Slowest relaxation of a stirred mixture of 4 species

N particles react by
2A ⇌ B + C, k = 2 forward, 1 back
A + B ⇌ 2B, k = 1 forward, 1 back
A + C ⇌ 2B, k = 1 forward, 2 back
A + D ⇌ 2C, k = 4 forward, 1 back
A + D ⇌ C + D, k = 2 forward, 1 back
2B ⇌ 2C, k = 4 forward, 1 back
B + D ⇌ C + D, k = 2 forward, 1 back
at rates k·nn′/N, or k·n(n − 1)/N for like reactants. Bound the master equation's least nonzero decay rate Δ, over all compositions, as N → ∞.

All bounds are rounded outwards (lower ones down, upper ones up). The percentage width comes from the printed bounds.

Write dp/dt = −Hp/N. Detailed balance holds at A:B:C:D = 1:1:2:1, so H is similar to a sum of positive terms hᵢⱼ, one for each pair of particles. Two particles: H = [[4,−1], [−4,1]] on AA,BC; H = [[1,0,0,−2,0,0,0], [0,1,0,−4,0,0,0], [0,0,6,0,0,−2,−1], [−1,−1,0,14,0,−2,0], [0,0,0,0,2,0,−1], [0,0,−4,−8,0,4,0], [0,0,−2,0,−2,0,2]] on AB,AC,AD,BB,BD,CC,CD; and H = 0 on any other pair. So a pair term has norm at most 15.855.

Upper bounds. The fractions obey a′ = −4a² − ab − ac − 6ad + 3b² + 2bc + c² + cd, b′ = 2a² + ab + 2ac − 13b² − bc − 2bd + 2c² + cd, c′ = 2a² − ac + 10ad + 10b² − bc + 2bd − 4c² − 2cd, d′ = −4ad + c². Near an equilibrium, linear observables are eigenfunctions up to an error of order 1/√N, so each nonzero eigenvalue x of the linearized dynamics is at least Δ. Among the species present, its matrix is minus the Jacobian. For absent species it is instead minus the rate matrix of one such particle in that background, which counts as lost when a reaction leaves two of them. For example, by composition A:B:C:D,
0:0:0:1 has [[6,0,−1,0], [0,2,−1,0], [−2,−2,2,0], [0,0,0,0]], x(x³ − 10x² + 24x − 8) = 0, so Δ ≤ 0.3962.
1:1:2:1 has [[17,−9,−6,4], [−9,29,−10,0], [−12,−20,20,−8], [4,0,−4,4]]/5, x(25x³ − 350x² + 1276x − 592) = 0, so Δ ≤ 0.5412.

Lower bounds. H² sums products of pair terms that coincide (≥ 0), share one particle (T) or are disjoint (R ≥ 0). If T + tR ≥ κH for n particles and some fixed t, averaging over the n-subsets of N particles gives T + tR(n − 3)/(N − 3) ≥ κH(N − 2)/(n − 2). For large N the left side is at most H², so Δ ≥ κ/(n − 2).

Lower bounds on Δ as n grows. Knabe's version uses only the n-particle gap ε and the pair term's norm, and the other columns are κ/(n − 2):
n | largest matrix | gap ε of H ≥ | Knabe (ε − 15.855)/(n − 2) | t = 0 | t = 1 | t = 100 | seconds
3 | 19 | 0.6706 | none | fails (≈ −2.0) | fails (≈ −2.0) | fails (≈ −2.0) | 0.03
4 | 34 | 0.938 | none | fails (≈ −0.89) | fails (≈ −0.55) | 0.235 | 0.03
5 | 55 | 1.239 | none | fails (≈ −0.44) | fails (≈ −0.25) | 0.347 | 0.04
7 | 119 | 1.973 | none | fails (≈ −0.20) | 0.00418 | 0.3873 | 0.09
10 | 285 | 3.233 | none | fails (≈ −0.055) | 0.180 | 0.3920 | 0.5

So 0.3920 ≤ Δ ≤ 0.3962, a width of 1.1% of the upper bound. A worst state (uncertified) at n = 10, t = 100 has mean composition <1:4:6:90%, against 0:0:0:100% for the best equilibrium above.